Confining the equilibrium size of ¹A₁′ in two electrons on charges 1, 1/3, 1/3 and 1/3 (centred triangle)

Two electrons move in the continuum around fixed point charges: X(2), X(3) and X(4) form an equilateral triangle, at a distance R from X(1) at its centre. In atomic units Ĥ = h₁ + h₂ + 1/r₁₂ + C/R, with h = −∇²/2 − 1/r_X(1) − (1/3)/r_X(2) − (1/3)/r_X(3) − (1/3)/r_X(4). Here C/R is the centres' exact repulsion, so C is 3·(1/3)/1 + 3·(1/9)/1.732 ≈ 1.192. The point group is D3h, with X(1) at (0, 0, 0)R, X(2) at (1.00, 0, 0)R, X(3) at (−0.50, 0.87, 0)R and X(4) at (−0.50, −0.87, 0)R. E(R) is the lowest level in ¹A₁′ (totally symmetric). Where is its minimum, with the shape held fixed?

Bounds are rounded outwards (lower ones down, upper ones up), C is rounded down in the bound for small R, and each chord's constant term comes from its rounded slope. Gaps and percentages come from the printed numbers, and the gaps are rounded up.

At each size, h is replaced by certified lower bounds on its levels, and 1/r₁₂ by the smaller (Q r₁₂ Q)⁻¹ on a set Q of orbital pairs. That is Bazley's lower bound on E, and it also gives a ρ below the next level. A normalized ψ of K correlated Gaussians gives the upper bound λ, with residual r = (Ĥ − λ)ψ. For a shift c that makes Ĥ + c positive, (Ĥ − E)(Ĥ − ρ)/(Ĥ + c) ≥ 0. This weighted form of Temple's inequality puts E within the gap μ(ρ + c)/(ρ − λ) of λ, for a certified μ ≥ ⟨r|(Ĥ + c)⁻¹|r⟩, rounded up far enough to cover the rounding of λ. An uncertified scan with a small basis locates the well and guides the choice of sizes. At R = 1.75, where ρ = −0.519 and c = 3.019:

K | λ | weighted gap
8 | −0.8118 | 0.00455·2.5/0.2928 ≤ 0.0389
16 | −0.81351 | 0.000742·2.5/0.29451 ≤ 0.00630
32 | −0.813785 | 7.92×10⁻⁵·2.5/0.294785 ≤ 0.000672
64 | −0.8138137 | 6.95×10⁻⁶·2.5/0.2948137 ≤ 0.0000590
128 | −0.81381616 | 5.37×10⁻⁷·2.5/0.29481616 ≤ 0.00000456

The well's lowest upper bound is U = −0.81381616, at R = 1.75. Other sizes, each with its own c, can do with fewer Gaussians where they lie well above that:

R | Bazley | ρ | K | λ | weighted gap | best lower bound L | seconds
0.6 | −0.2802 | 0.267 | 8 | −0.2509 | 0.00633·3.78/0.5179 ≤ 0.0463 | −0.2802 | 5.0
1.2 | −0.7857 | −0.392 | 16 | −0.76723 | 0.000698·2.795/0.37523 ≤ 0.00520 | −0.77243 | 6.9
1.55 | −0.8251 | −0.486 | 64 | −0.8097214 | 5.96×10⁻⁶·2.585/0.3237214 ≤ 0.0000476 | −0.8097690 | 21
1.68 | −0.8282 | −0.509 | 64 | −0.8133650 | 6.01×10⁻⁶·2.522/0.3043650 ≤ 0.0000498 | −0.8134148 | 18
1.725 | −0.8284 | −0.516 | 128 | −0.81375786 | 5.89×10⁻⁷·2.493/0.29775786 ≤ 0.00000494 | −0.81376280 | 53
1.741 | −0.8283 | −0.519 | 128 | −0.81380752 | 4.56×10⁻⁷·2.497/0.29480752 ≤ 0.00000387 | −0.81381139 | 56
1.75 | −0.8282 | −0.519 | 128 | −0.81381616 | 5.37×10⁻⁷·2.5/0.29481616 ≤ 0.00000456 | −0.81382072 | 57
1.761 | −0.8282 | −0.521 | 128 | −0.81380860 | 4.84×10⁻⁷·2.482/0.29280860 ≤ 0.00000411 | −0.81381271 | 58
1.775 | −0.8281 | −0.523 | 128 | −0.81377097 | 4.62×10⁻⁷·2.486/0.29077097 ≤ 0.00000395 | −0.81377492 | 50
1.82 | −0.8276 | −0.528 | 128 | −0.81345127 | 8.43×10⁻⁷·2.477/0.28545127 ≤ 0.00000732 | −0.81345859 | 47
1.95 | −0.8248 | −0.543 | 64 | −0.8111009 | 6.25×10⁻⁶·2.446/0.2681009 ≤ 0.0000571 | −0.8111580 | 15
2.4 | −0.8063 | −0.576 | 32 | −0.793662 | 8.10×10⁻⁵·2.348/0.217662 ≤ 0.000874 | −0.794536 | 7.9
3.9 | −0.7363 | −0.608 | 32 | −0.72386 | 8.53×10⁻⁵·2.287/0.11586 ≤ 0.00169 | −0.72555 | 8.8
8 | −0.6422 | −0.614 | 8 | −0.627 | 0.00359·2.377/0.013 ≤ 0.657 | −0.6422 | 5.5

Scaling lengths by R turns R²Ĥ into a kinetic energy plus R times a fixed potential, so R²E is concave and lies above its chords. Between sizes a and b, R²(E − U) is therefore at least its own chord less |U|(R − a)(b − R). Give each size with L > U the reach w = R√((L − U)/|U|), rounded down. By Cauchy–Schwarz, E stays above U between two sizes whose reaches add up to more than the step between them:

R | L − U | w | w + next w, against the step
0.6 | 0.53361616 | 0.485 | 0.755 > 0.6
1.2 | 0.04138616 | 0.27 | 0.379 > 0.35
1.55 | 0.00404716 | 0.109 | 0.1463 > 0.13
1.68 | 0.00040136 | 0.0373 | 0.0512 > 0.045
1.725 | 0.00005336 | 0.0139 | 0.01811 > 0.016
1.741 | 0.00000477 | 0.00421 | —
1.75 | −0.00000456 | no reach | —
1.761 | 0.00000345 | 0.00362 | 0.01622 > 0.014
1.775 | 0.00004124 | 0.0126 | 0.0507 > 0.045
1.82 | 0.00035757 | 0.0381 | 0.1491 > 0.13
1.95 | 0.00265816 | 0.111 | 0.48 > 0.45
2.4 | 0.01928016 | 0.369 | 1.649 > 1.5
3.9 | 0.08826616 | 1.28 | 4.95 > 4.1
8 | 0.17161616 | 3.67 | —

For small R, uniting the centres and dropping the electrons' repulsion (1s², charge 2) gives E ≥ −4 + 1.1924/R, which is at least −0.03 up to R = 0.3. Its reach there is 0.294, and 0.779 > 0.3 joins it to R = 0.6. Over R ≤ 8, then, E is lowest between R = 1.741 and 1.761 (±0.57%), which proves a local minimum. The chords there, rounded down to R²E ≥ 2.48500717 − 2.84419036R and 2.50404019 − 2.85506637R, keep E above −0.8138225 and −0.8138252, so that minimum is in [−0.8138252, −0.81381616]. Reaching R = 8 from there costs at least 0.17161616. The minimum is between 0.25826060 and 0.2582697 below separated centres with one 1s electron on a charge 1 and one 1s electron on a charge 1/3 (−1/2 − 1/18 = −5/9), a depth known to ±0.0018%. Other ways of breaking up, or of changing shape, may lie lower. Bazley's bounds alone first exceed U at R = 1.2 and 2.4, going outwards.